Stability against breakup of charges (−1, +2, −1, −1) of masses (3, 1.5, 1, 1) in a plane

Four point charges move in a continuous plane, with H = Σ pᵢ²/2mᵢ + Σᵢ<ⱼ qᵢqⱼ/rᵢⱼ and ħ = 1. Particles 1 to 4 have charges −1, +2, −1, −1 and masses 3, 1.5, 1, 1. E is the bottom of the spectrum, at zero total momentum, with identical particles symmetric in space. Labels such as 12 name groups of particles. Is there a bound state, and by how much?

All bounds are rounded outwards (lower ones down, upper ones up), with T and the required −V rounded up. Percentages come from the printed numbers and, except the first trial function's, are rounded down.

By the HVZ theorem the continuum starts at the lowest breakup into two fragments. A trial energy proves binding only against lower bounds on those. A fragment with no attraction counts as 0, and a pair with attraction −g/r and ν = 1/mᵢ + 1/mⱼ has −2g²/ν. Triples are bounded below by a verified local energy (Barta) or by their pairs. Upper bounds come from Gaussians or from their own breakups. Rounded outwards:
12: g = 2, ν = 1, energy −8
23, 24: g = 2, ν = 5/3, energy −4.8
123, 124: [−10.0035, −9.9639], at least 24% below its pair 12
234: [−7.1999, −7.1738], at least 49% below its pair 23

The breakups, up to symmetry, are:
fragments | their charges | energy
123 + 4 | 0, −1 | [−10.0035, −9.9639]
12 + 34 | +1, −2 | −8
234 + 1 | 0, −1 | [−7.1999, −7.1738]
13 + 24 | −2, +1 | −4.8
134 + 2 | −3, +2 | 0
The lowest is 123 + 4.

A first trial function is exp(−Σ aᵢⱼrᵢⱼ²), with a₁₂ = 6.2, a₂₃ = a₂₄ = 0.29 and the rest zero. Its kinetic energy is Σaν ≈ (6.2 × 1 + 2 × 0.29 × 5/3) ≈ 7.17. Each ⟨1/r⟩ is √(2π/Ω), where Ω is the pair's resistance in a network of conductances aᵢⱼ: Ω₁₂ = 0.1613, Ω₁₃ = Ω₁₄ = 3.610, Ω₂₃ = Ω₂₄ = 3.448, Ω₃₄ = 6.897. The potential energy is −2 × 6.241 + 2 × 1.319 − 4 × 1.350 + 0.9545 ≈ −14.29. The total, about −7.12, is 29% short of −10.0035.

Sums of such Gaussians, symmetrized and with every aᵢⱼ locally optimized as a random search adds terms, under a growing cap on their widths, give in ball arithmetic the upper bounds U. Margins are relative, and rounded down.
Gaussians | U | margin below −10.0035 | below −9.9639 (no proof) | seconds
1 | −7.63 | −23.8% | −23.5% | 0.02
3 | −9.50 | −5.04% | −4.66% | 0.08
8 | −10.09 | 0.864% | 1.26% | 0.3
20 | −10.2343 | 2.30% | 2.71% | 0.9
60 | −10.2685 | 2.64% | 3.05% | 2.2
200 | −10.2716 | 2.68% | 3.08% | 10

U first passes −10.0035 with eight Gaussians. The system is bound, by at least 0.268. A separate splitting of H into triples gives E ≥ −10.801, so the binding energy is at most 0.838.

In the last trial state (⟨1/r⟩ is rounded so as to raise the energy, and ⟨r⟩ is uncertified):
pairs | qᵢqⱼ | ⟨1/r⟩ | ⟨r⟩ | ⟨r⟩ of the pair alone
12 | −2 | 7.5144 | 0.274 | 0.250
13, 14 | +1 | 2.1005 | 0.924 | –
23, 24 | −2 | 2.7284 | 0.889 | 0.417
34 | +1 | 1.1984 | 1.39 | –
Its potential energy is thus V ≤ −20.543, and its kinetic energy is found to be T ≤ 7.3283/m₁ + 8.5129/m₂ + 1.0769/m₃ + 1.0769/m₄. For other masses the same state, best dilated, gives E ≤ −V²/(4T). That proves binding if it's below each breakup whose fragments don't have opposite charges, since a 1/r tail binds any that do. For a fragment of three or more, lighter particles keep the lower bound, and ones f times as heavy at worst multiply it by f. For example:
change | T | E ≤ | those breakups ≥ | verdict
m₁ × 0.8 | 10.883 | −9.694 | −10.004 (123 + 4) | undecided
m₁ × 1.25 | 9.7833 | −10.784 | −12.505 (123 + 4) | undecided
m₂ × 0.8 | 11.691 | −9.024 | −10.004 (123 + 4) | undecided
m₂ × 1.25 | 9.1368 | −11.547 | −12.505 (123 + 4) | undecided
m₃ × 0.8 | 10.542 | −10.007 | −10.004 (123 + 4) | bound
m₃ × 1.25 | 10.057 | −10.490 | −12.505 (123 + 4) | undecided
m₃ and m₄ × 0.8 | 10.811 | −9.758 | −10.004 (123 + 4) | undecided
m₃ and m₄ × 1.25 | 9.8411 | −10.720 | −12.505 (123 + 4) | undecided
At the original masses it's enough that −V ≥ 20.274 > √(4 × 10.272 × 10.0035). The repulsions add up to at most 5.400 and can only raise thresholds, so they could all be 4.9% stronger.